Classical spins with Dzyaloshinskii–Moriya terms on the square-octagon lattice, with J₁, D₁, J₂ and J₃

The infinite square-octagon lattice consists of the integer points (x, y) with exactly one coordinate divisible by 3, with metric R² = x² + y². Each site has a classical unit vector S in three dimensions, and each pair of class 1 has the energy J₁ S·S′ + D₁ n·(S×S′), each pair of class 2 has the energy J₂ S·S′ and each pair of class 3 has the energy J₃ S·S′. For the separation (x, y) from S to S′, n is the shortest integer vector along (x, y, 0).

class | R² | example | pairs per site
1 | 1 | (1,0) to (2,0) | 1/2
2 | 2 | (1,0) to (0,1) | 1
3 | 4 | (−1,0) to (1,0) | 1/2

Bound the ground-state energy per site, E₀, for (J₁, D₁, J₂, J₃) = (−2, 2, −1, −1), (−5, 5, −1, 2), (6, 2, 3, 1) and (−5, −1, 2, 2).

Decimal bounds are rounded outwards (lower ones down, upper ones up). Gaps come from the printed bounds.

The Luttinger–Tisza method relaxes |S| = 1 on every site to ⟨|S|²⟩ = 1 on average. The energy is then a quadratic form in Fourier modes, so E₀ ≥ min λ(k), where λ is the lowest eigenvalue of Λ = ½ Σ M e^(ik·r), summed over the separations r from one sublattice to another, with M the matrix of a bond S·MS′. Here k·r = ux + vy, and the sublattices are those of (0,1), (1,0), (0,2) and (2,0). The nonzero upper entries are
Λ(1x,2x) = Λ(1y,2y) = Λ(1z,2z) = (1/2)J₂ e^(i(u−v))
Λ(1x,3x) = Λ(1y,3y) = Λ(1z,3z) = (1/2)J₁ e^(iv) + (1/2)J₃ e^(−2iv)
Λ(1x,3z) = −(1/2)D₁ e^(iv)
Λ(1x,4x) = Λ(1y,4y) = Λ(1z,4z) = Λ(2x,3x) = Λ(2y,3y) = Λ(2z,3z) = (1/2)J₂ e^(i(−u−v))
Λ(1z,3x) = (1/2)D₁ e^(iv)
Λ(2x,4x) = Λ(2y,4y) = Λ(2z,4z) = (1/2)J₁ e^(iu) + (1/2)J₃ e^(−2iu)
Λ(2y,4z) = (1/2)D₁ e^(iu)
Λ(2z,4y) = −(1/2)D₁ e^(iu)
Λ(3x,4x) = Λ(3y,4y) = Λ(3z,4z) = (1/2)J₂ e^(i(−u+v))

Symmetric points of the zone, with some exact eigenvalues, are:
k₁ = (0°, 0°): (−J₁ − J₃)/2 (×2), and ten more
k₂ = (60°, 0°): (−J₁ − J₃)/2, (J₁ − J₃)/2, and ten more
k₃ = (60°, 60°): (J₁ − J₃)/2 (×2), and ten more

For (−2, 2, −1, −1), the largest singular value of M is √8 in class 1, 1 in class 2 and 1 in class 3, so term by term E₀ ≥ −(1/2)·√8 − 1 − (1/2)·1 ≥ −2.92.
In floating point, λ = −2.7361, −2.2321, −3/2 at the symmetric points. The least found is −2.7950, at k = (11.6°, 11.6°). A grid of N steps along each reciprocal period misses at most B(2π/N)²/8, where B sums bounds on Λ's second derivatives in those phases. With B = 10/9, the grids N = 8, 64, 8192 (refined only where needed, in interval arithmetic) have the least λ = −2.7872, −2.7949, −2.7950, and so prove E₀ ≥ −2.873, −2.7963, −2.7951, in 0.6 s. The eigenvector there is elliptical, with axis ratio 0.77 on the first sublattice.
Noncoplanar spins, optimized in the 36-site cell with periods (3,3), (−12,15) (directions not listed), have energies per site, coupling by coupling, of (−0.7666, −0.5619, −0.9688, −0.4923) and E ≤ −2.7896. So −2.7951 ≤ E₀ ≤ −2.7896. Relative to the size of the upper bound, the gaps were 4.7% (terms) and 0.20% (Luttinger–Tisza).

For (−5, 5, −1, 2), the largest singular value of M is √50 in class 1, 1 in class 2 and 2 in class 3, so term by term E₀ ≥ −(1/2)·√50 − 1 − (1/2)·2 ≥ −5.54.
Here λ = −3.7016, −4.3565, −4.4051 at the symmetric points. The least found is −4.5355, at k = (51°, 45°). With B = 20/9, the grids N = 8, 64, 4096 each have the least λ = −4.53553, and so prove E₀ ≥ −4.71, −4.5383, −4.5356, in 20 s.
Noncoplanar spins, optimized in the 32-site cell with periods (3,3), (12,−12) (directions not listed), have energies (−1.76777, −1.76777, 0, −1) and E ≤ −4.5355. So −4.5356 ≤ E₀ ≤ −4.5355. The gaps were 22% (terms) and 0.0022% (Luttinger–Tisza, all from the grid and rounding).

For (6, 2, 3, 1), the largest singular value of M is √40 in class 1, 3 in class 2 and 1 in class 3, so term by term E₀ ≥ −(1/2)·√40 − 3 − (1/2)·1 ≥ −6.67.
Here λ = −3.7361, −4.1354, −5.6231 at the symmetric points. The least found is −5.6241, at k = (60°, 56.1°). With B = 2, the grids N = 8, 64, 8192 have the least λ = −5.6231, −5.6241, −5.6241, and so prove E₀ ≥ −5.78, −5.6266, −5.6242, in 2 s.
Noncoplanar spins, optimized in the 8-site cell with periods (3,3), (3,−3) (directions not listed), have energies (−2.9107, −0.2422, −2.9553, 0.4851) and E ≤ −5.6231. So −5.6242 ≤ E₀ ≤ −5.6231. The gaps were 19% (terms) and 0.020% (Luttinger–Tisza).

For (−5, −1, 2, 2), the largest singular value of M is √26 in class 1, 2 in class 2 and 2 in class 3, so term by term E₀ ≥ −(1/2)·√26 − 2 − (1/2)·2 ≥ −5.55.
Here λ = −3.5495, −3.5495, −3.5495 at the symmetric points. The least found is −3.5495, at every k sampled. With B = 2, the grids N = 8, 64, 256 each have the least λ = −3.5495, and so prove E₀ ≥ −3.71, −3.5520, −3.5497, in 10 s.
Noncoplanar spins with periods (3,0), (0,3), pointing along [0,−197,−1990] at (1,0); [−197,0,1990] at (0,1); [0,197,−1990] at (2,0); [197,0,1990] at (0,2), have energies (−2.4515, −0.0980, −1.9806, 0.9806) and E ≤ −3.5495. So −3.5497 ≤ E₀ ≤ −3.5495. The gaps were 56% (terms) and 0.0056% (Luttinger–Tisza, all from the grid and rounding).